Rydberg blockade on a triangular cupola, at detuning Δ = 2

Among 9 atoms, the blockaded pairs are 1–2, 1–6, 1–7, 2–3, 2–7, 3–4, 3–8, 4–5, 4–8, 5–6, 5–9, 6–9, 7–8, 7–9, 8–9. No such pair may be doubly excited. In units of half the Rabi frequency, H = −Σ σˣᵢ − Δk on the allowed configurations, where k counts excited atoms and Δ = 2. Bound the lowest energy E₀.

Bounds, including those on Hψ/ψ, ⟨k⟩ and the cliques' levels, are rounded outwards (lower ones down, upper ones up). Widths come from the printed bounds.

Keeping the blockade only inside the cliques {1,2,7}, {3,4,8}, {5,6,9} enlarges the space, which can only lower the energy. Each clique is then a superatom whose drive grows as √size, with lowest level −(2 + √(4 + 4×3))/2 = −3, so E₀ ≥ −3×3 = −9.

Off-diagonal elements are ≤ 0, so E₀ ≥ min Hψ/ψ for any ψ > 0 (Barta). The N(k) configurations with k excitations leave at most F(k) atoms free to be excited. Take ψ = 1ᵏ. Then Hψ/ψ (last column) is lowest for an excited set that leaves the most free:
k | N | such a set | its free atoms | F | −k − 2k − F ≥
0 | 1 | {} | {1…9} | 9 | −9
1 | 9 | {1} | {3,4,5,8,9} | 5 | −8
2 | 21 | {1,3} | {5,9} | 2 | −8
3 | 11 | {1,3,5} | {} | 0 | −9
So this ψ gives E₀ ≥ −9.00. From above, ψ = 1.2ᵏ weights the rows by N×1.44ᵏ ≈ 1, 13.0, 43.5, 32.8. The unrounded weights give ⟨k⟩ ≥ 2.197, so E₀ ≤ −(2 + 2/1.2)⟨k⟩ ≤ −8.05.

Now let ψ be any function of k. Barta gives E₀ ≥ −8.4 if every ratio r(k) = ψ(k+1)/ψ(k) has F(k)r(k) ≤ 8.4 − 2k − k/r(k−1). Rounding each down:
  r(0) = 8.4/9 → 0.933
  r(1) = (8.4 − 2 − 1/0.933)/5 → 1.065
  r(2) = (8.4 − 4 − 2/1.065)/2 → 1.261
and finally 8.4 − 6 − 3/1.261 ≈ 0.021 ≥ 0. This is a tridiagonal eigenproblem with squared off-diagonals (k+1)F(k) = 9, 10, 6. Rayleigh's upper bound replaces F(k) by its mean (k+1)N(k+1)/N(k), giving 9, 2²×21/9 ≈ 9.33, 3²×11/21 ≈ 4.71.

Barta's and Rayleigh's bounds, each optimized separately, with parameters counted after symmetry and widths relative to the 2.168 that driving provably gains below −6:
  ψ(k), from the two tridiagonal eigenvalues (3 parameters): [−8.3905, −8.1063], 13%
  a factor per excited atom (2 parameters): [−9.0000, −8.0698], 43%
  × a function of k (4 parameters): [−8.3905, −8.1151], 13%
  × a factor per free atom (6 parameters): [−8.2479, −8.1666], 3.8%
  × second-neighbour pair factors (7 parameters): [−8.2471, −8.1666], 3.7%
  eigenvector (all 42 configurations): [−8.1681, −8.1680]

Eigenvectors also give E₀ ≥ −7.6165 at Δ = 1.75 and −8.7442 at 2.25. By concavity in Δ, the ground state's ⟨k⟩ lies between 4(8.168 − 7.6165) = 2.206 and 4(8.7442 − 8.168) = 2.3048. So a measurement finds one of the 11 maximum independent sets with probability ≥ ⟨k⟩ − 2 ≥ 0.206 (numerically 0.44).